Bounds on the charge gap of a Möbius ladder with 3 rungs in the Hubbard model

The six sites have one orbital each, and the nine bonds are 1–2–3–4–5–6, 1–4, 1–6, 2–5 and 3–6. The Hamiltonian is H = −t Σ hᵢⱼ + U Σ nᵢ↑nᵢ↓, where hᵢⱼ = Σσ (c†ᵢσ cⱼσ + h.c.) hops along a bond. Here t = 1 and U = 2, so energies are in units of t.

E(N) is the lowest energy of this finite lattice model with N electrons and any spin. We bound Δ = E(7) + E(5) − 2E(6).

Bounds are rounded outwards (lower ones down, upper ones up, after a tiny safety margin that can shift even round values). Differences and percentages come from the printed numbers.

The one-electron levels are ±3 and 0 (four times), so six free electrons leave an open shell, with four in the four orbitals at 0. The graph is bipartite, so particle–hole symmetry gives E(7) = E(5) + 2.

energy | N = 5 | N = 6 | N = 7 | second difference
free electrons | −6.000 | −6.000 | −6.000 | 0.000
least interaction energy | 0 | 0 | 2 | 2
best determinant found (upper bounds) | −4.800 | −4.497 | −2.800 | 1.394
Lanczos vector (upper bounds) | −4.912 | −4.605 | −2.912 | 1.386

The Lanczos vectors have spins 1/2, 0 and 1/2. To prove Δ > 0, lower bounds on E(5) and E(7) must add up to more than 2×(−4.605) = −9.210. For each N we minimize ⟨H⟩ over moments for which ⟨A†B⟩ is a positive semidefinite matrix and ⟨A†(Σnᵢ − N)⟩ = 0, averaging over the 72 permutations of the sites that preserve H, and verify the dual solution in interval arithmetic. For N = 5 and 7 every multiplet has a member with total Sᶻ = ½, so that is fixed too. At odd N, operators that lead to an impossible sector are set to annihilate the state. Rung 0 draws A and B from 1, cᵢσ, nᵢ, nᵢ↑nᵢ↓, cᵢ↑cᵢ↓ and the spins Sᵢ, and each later rung adds a family, all together with adjoints, spin-rotated images and i ↔ j.

rung | added | most moments | seconds | E(5) ≥ | E(6) ≥ | E(7) ≥ | Δ ≥ | Δ ≤
0 | – | 23 | 0.1 | −6.001 | −6.001 | −4.001 | −0.792 | 4.178
1 | nᵢ↓cᵢ↑ on the 6 sites | 31 | 0.1 | −5.506 | −5.083 | −3.506 | 0.198 | 2.342
2 | Sᶻᵢcⱼ↑ + S⁻ᵢcⱼ↓ on the 9 bonds | 50 | 0.2 | −5.224 | −4.675 | −3.224 | 0.762 | 1.526
3 | Sᶻᵢcₖ↑ + S⁻ᵢcₖ↓ on the 6 pairs i, k two bonds apart | 72 | 0.3 | −5.048 | −4.633 | −3.048 | 1.114 | 1.442
4 | c†ᵢσ cⱼσ′ and cᵢσ cⱼσ′ on the 9 bonds | 86 | 0.5 | −5.047 | −4.633 | −3.047 | 1.116 | 1.442
5 | nᵢcⱼ↑ on the 9 bonds | 107 | 0.7 | −5.037 | −4.632 | −3.037 | 1.136 | 1.440
6 | c†ⱼ↓cᵢ↑cᵢ↓ on the 9 bonds | 130 | 1 | −5.033 | −4.631 | −3.033 | 1.144 | 1.438

Rung 1 is the first to prove Δ > 0. By the last, six electrons are favoured over both 5 and 7 for every chemical potential between −4.605 + 5.033 = 0.428 and −3.033 + 4.605 = 1.572. The last brackets on the three energies are 0.121, 0.026 and 0.121 wide, which makes that on Δ 0.294 wide, or 21% of the trial states' |Δ|.

Rung 6 gives these bounds when it is told less about the sector.

rung 6 with | E(5) ≥ | E(6) ≥ | E(7) ≥ | Δ ≥ | Δ ≤
no condition on Sᶻ | −5.044 | −4.631 | −3.044 | 1.122 | 1.438
only ⟨Σnᵢ⟩ = N | −5.046 | −4.631 | −3.046 | 1.118 | 1.438

These are some of the last rung's uncertified moments, with the symmetry-averaged trial states' in brackets.

moment | N = 5 | N = 6 | N = 7
⟨n₁⟩ | 0.833 (0.833) | 1.000 (1.000) | 1.167 (1.167)
Σ⟨nᵢ↑nᵢ↓⟩ | 0.368 (0.438) | 0.578 (0.577) | 1.368 (1.438)

Around other electron numbers, rung 6 gives:

N | E(N) ≥ | E(N) ≤ | Δ ≥ | trial Δ | Δ ≤
2 | −5.736 | −5.735 | – | – | –
3 | −5.498 | −5.483 | −0.077 | −0.009 | 0.021
4 | −5.307 | −5.240 | −0.051 | 0.085 | 0.219
5 | −5.033 | −4.912 | −0.114 | −0.021 | 0.221
6 | −4.631 | −4.605 | 1.144 | 1.386 | 1.438
7 | −3.033 | −2.912 | −0.114 | −0.021 | 0.221
8 | −1.307 | −1.240 | −0.051 | 0.085 | 0.219
9 | 0.502 | 0.517 | −0.077 | −0.009 | 0.021
10 | 2.264 | 2.265 | – | – | –